Effective mass along ∇x from the ground state's density, in a tetragonal lattice with space group P4/nbm

In the infinite continuum, H = −∇² + (∇²√ρ)/√ρ has ground state √ρ, where

ρ = 1 + 0.2 C₁ + 0.4 C₂
C₁ = cos z
C₂ = sin 2x cos y sin z − cos x sin 2y sin z

The coordinates are the phases of the reciprocal basis vectors, in which ∇² = ∂x² + ∂y² + 0.25∂z². For small k along ∇x the lowest band is φ|k|². Bound φ = m/m*, which is also a mean-field condensate's superfluid fraction at this density.

Bounds are rounded outwards (lower ones down, upper ones up). Percentages come from the printed numbers.

For periodic u, the state √ρ exp(iκ(x + u)) has energy κ²J, where J = ⟨ρ|∇(x + u)|²⟩ is a mean over the cell. The best u is exact to order κ², so φ = min J. Subdividing the cell proves 0.35 ≤ ρ ≤ 1.65, so φ ≥ 0.35. By Cauchy–Schwarz, any conserved current also gives a lower bound. A uniform one gives φ ≥ 1/⟨1/ρ⟩ ≥ 0.93, and straight streamlines (Leggett) the mean of each line's harmonic mean, φ ≥ 0.95. At fixed x, ρ averages to 1, so no u(x) improves on φ ≤ 1.

Any u has a residual r = ∇·ρ∇(x + u), and correcting it would lower J by exactly ⟨r (−∇·ρ∇)⁻¹ r⟩. Replacing ρ there by its extremes puts the minimum between J − R/0.35 and J − R/1.65, where R = ⟨r (−∇²)⁻¹ r⟩. These 20 waves are needed, with −∇²f = tf:

wave | t | mean square
f₁ = cos 2x cos y sin z | 5.25 | 1/8
f₂ = sin x sin 2y sin z | 5.25 | 1/8
f₃ = cos x sin y | 2 | 1/4
f₄ = cos x sin y cos 2z | 3 | 1/8
f₅ = sin 2x | 4 | 1/2
f₆ = sin 2x cos 2z | 5 | 1/4
f₇ = cos 2x cos y sin 2z | 6 | 1/8
f₈ = sin x sin 2y sin 2z | 6 | 1/8
f₉ = cos 3x sin y | 10 | 1/4
f₁₀ = cos x sin 3y | 10 | 1/4
f₁₁ = cos 3x sin y cos 2z | 11 | 1/8
f₁₂ = cos x sin 3y cos 2z | 11 | 1/8
f₁₃ = sin 4x | 16 | 1/2
f₁₄ = sin 4x cos 2z | 17 | 1/4
f₁₅ = cos 3x sin 3y | 18 | 1/4
f₁₆ = cos 3x sin 3y cos 2z | 19 | 1/8
f₁₇ = sin 4x cos 2y | 20 | 1/4
f₁₈ = sin 2x cos 4y | 20 | 1/4
f₁₉ = sin 4x cos 2y cos 2z | 21 | 1/8
f₂₀ = sin 2x cos 4y cos 2z | 21 | 1/8

∇x·∇C₁ = 0 and ∇x·∇C₂ = 2 f₁ + f₂. So u = 0 has r = 0.8 f₁ + 0.4 f₂ and R = 0.8²×(1/8)/5.25 + 0.4²×(1/8)/5.25 ≈ 0.01905, giving 0.945 ≤ φ ≤ 0.989, which gains nothing from below. Next vary u in f₁ and f₂.

−∇·(C₁∇f₁) = (11/4) f₇
−∇·(C₂∇f₁) = −(1/8) f₃ + (3/16) f₄ − (5/8) f₉ − (5/8) f₁₀ + (11/16) f₁₁ + (11/16) f₁₂ + f₁₃ − (17/16) f₁₄ − (9/8) f₁₅ + (19/16) f₁₆ + (5/4) f₁₇ − (21/16) f₁₉
−∇·(C₁∇f₂) = (11/4) f₈
−∇·(C₂∇f₂) = (1/8) f₃ − (3/16) f₄ − (1/4) f₅ + (5/16) f₆ − (5/8) f₉ + (5/8) f₁₀ + (11/16) f₁₁ − (11/16) f₁₂ − (9/8) f₁₅ + (19/16) f₁₆ + (5/4) f₁₈ − (21/16) f₂₀

With coefficients c₁ and c₂, J = 1 − 0.2 c₁ − 0.1 c₂ + 0.65625 c₁² + 0.65625 c₂². Near its minimum, u = 0.15 f₁ + 0.08 f₂ has J ≈ 0.98097 and
r = 0.0125 f₁ − 0.02 f₂ + 0.0035 f₃ − 0.00525 f₄ + 0.008 f₅ − 0.01 f₆ − 0.0825 f₇ − 0.044 f₈ + 0.0575 f₉ + 0.0175 f₁₀ − 0.06325 f₁₁ − 0.01925 f₁₂ − 0.06 f₁₃ + 0.06375 f₁₄ + 0.1035 f₁₅ − 0.10925 f₁₆ − 0.075 f₁₇ − 0.04 f₁₈ + 0.07875 f₁₉ + 0.042 f₂₀.
Then R ≈ 0.000888 (its largest parts being 17% from f₁₅, 16% from f₇ and 13% from f₁₃), so 0.9784 ≤ φ ≤ 0.9805. The best u has the symmetry of ∇x·∇ρ, and all such waves up to a cutoff give:

symmetrized waves in u | J ≤ | φ ≥ | φ ≤ | width/(1 − φ) | time
13 with t ≤ 5.25 | 0.9810 | 0.9784 | 0.9805 | 10% | 1 ms
32 with t ≤ 10 | 0.9807 | 0.9788 | 0.9803 | 7.5% | 0.9 ms
71 with t ≤ 17 | 0.98042 | 0.97927 | 0.98017 | 4.5% | 1 ms
163 with t ≤ 29 | 0.979996 | 0.979878 | 0.979971 | 0.46% | 11 ms
367 with t ≤ 50 | 0.9799497 | 0.9799405 | 0.9799477 | 0.036% | 32 ms

So 1.0204626 ≤ m*/m ≤ 1.0204702. Second order in ρ − 1 gives 1 − 0.01905, which is provably too high, by about 5.0% of 1 − φ. Along ∇z, φ lies in [0.9776, 0.9777], so that direction is heavier.

Changing the modulation gives:

ρ | second order | certified φ
1 + 0.1 C₁ + 0.2 C₂ | 0.9952 | [0.9951, 0.9952]
1 + 0.4 C₂ | 0.9810 | [0.9801, 0.9802]
1 + 0.2 C₁ | 1 | 1